Rydberg blockade on a king's graph with vacancies (19 atoms), at detuning Δ = 2

19 atoms sit on a square grid of spacing 1 (dots are empty):
  1  2  .  3  4
  5  6  7  8  .
  9  .  . 10 11
  . 12 13 14 15
  . 16 17 18 19
A radius of 1.6 blockades 41 pairs. No such pair may be doubly excited. In units of half the Rabi frequency, H = −Σ σˣᵢ − Δk on the allowed configurations, where k counts excited atoms and Δ = 2. Bound the lowest energy E₀.

Bounds, including those on Hψ/ψ, ⟨k⟩ and the cliques' levels, are rounded outwards (lower ones down, upper ones up). Widths come from the printed bounds.

Keeping the blockade only inside the cliques {1,2,5,6}, {3,7,8}, {4}, {9}, {10,11,14,15}, {12,13,16,17}, {18,19} enlarges the space, which can only lower the energy. Each clique is then a superatom whose drive grows as √size, with lowest level −(2 + √(4 + 4×4))/2 > −3.237, −(2 + √(4 + 4×3))/2 = −3, −(2 + √(4 + 4×2))/2 > −2.733 and −(2 + √(4 + 4×1))/2 > −2.415, so E₀ ≥ −3×3.237 − 3 − 2.733 − 2×2.415 = −20.274.

Off-diagonal elements are ≤ 0, so E₀ ≥ min Hψ/ψ for any ψ > 0 (Barta). The N(k) configurations with k excitations leave at most F(k) atoms free to be excited. Take ψ = 1.09ᵏ. Then Hψ/ψ (last column) is lowest for an excited set that leaves the most free:
k | N | such a set | its free atoms | F | −k/1.09 − 2k − 1.09F ≥
0 | 1 | {} | {1…19} | 19 | −20.71
1 | 19 | {4} | {1,2,5,6,7,9…19} | 16 | −20.36
2 | 130 | {1,9} | {3,4,7,8,10,11,13…19} | 13 | −20.01
3 | 396 | {1,4,7} | {9,11…19} | 10 | −19.66
4 | 539 | {1,4,7,9} | {11,13…19} | 8 | −20.39
5 | 292 | {1,4,7,9,11} | {13,16,17,18,19} | 5 | −20.04
6 | 61 | {1,4,7,9,11,19} | {13,16,17} | 3 | −20.78
7 | 4 | {1,4,7,9,11,13,19} | {} | 0 | −20.43
So this ψ gives E₀ ≥ −20.78. From above, ψ = 2.8ᵏ weights the rows by N×7.84ᵏ, mostly k = 4 (6.3%), k = 5 (26.8%), k = 6 (43.8%) and k = 7 (22.5%). The unrounded weights give ⟨k⟩ ≥ 5.813, so E₀ ≤ −(2 + 2/2.8)⟨k⟩ ≤ −15.77.

Now let ψ be any function of k. Barta gives E₀ ≥ −20.38 if every ratio r(k) = ψ(k+1)/ψ(k) has F(k)r(k) ≤ 20.38 − 2k − k/r(k−1). Rounding each down:
  r(0) = 20.38/19 → 1.072
  r(1) = (20.38 − 2 − 1/1.072)/16 → 1.09
  r(2) = (20.38 − 4 − 2/1.09)/13 → 1.118
  r(3) = (20.38 − 6 − 3/1.118)/10 → 1.169
  r(4) = (20.38 − 8 − 4/1.169)/8 → 1.119
  r(5) = (20.38 − 10 − 5/1.119)/5 → 1.182
  r(6) = (20.38 − 12 − 6/1.182)/3 → 1.101
and finally 20.38 − 14 − 7/1.101 ≈ 0.022 ≥ 0. This is a tridiagonal eigenproblem with squared off-diagonals (k+1)F(k) = 19, 32, 39, 40, 40, 30, 21. Rayleigh's upper bound replaces F(k) by its mean (k+1)N(k+1)/N(k), giving 19, 2²×130/19 ≈ 27.4, 3²×396/130 ≈ 27.4, 4²×539/396 ≈ 21.8, 5²×292/539 ≈ 13.5, 6²×61/292 ≈ 7.52, 7²×4/61 ≈ 3.21.

Barta's and Rayleigh's bounds, each optimized separately, with parameters counted after symmetry and widths relative to the 3.6351 that driving provably gains below −14:
  ψ(k), from the two tridiagonal eigenvalues (7 parameters): [−20.3741, −15.9673], 121%
  a factor per excited atom (19 parameters): [−18.6522, −17.6083], 29%
  × a function of k (25 parameters): [−18.2170, −17.6100], 17%
  × a factor per free atom (40 parameters, 0.5 s): [−17.7443, −17.6322], 3.1%
  × pair factors at distance 2 in the blockade graph (76 parameters, 2 s): [−17.7082, −17.6327], 2.1%
  eigenvector (all 1442 configurations): [−17.6352, −17.6351]

Eigenvectors also give E₀ ≥ −16.2293 at Δ = 1.75 and −19.0929 at 2.25. By concavity in Δ, the ground state's ⟨k⟩ lies between 4(17.6351 − 16.2293) = 5.6232 and 4(19.0929 − 17.6351) = 5.8312.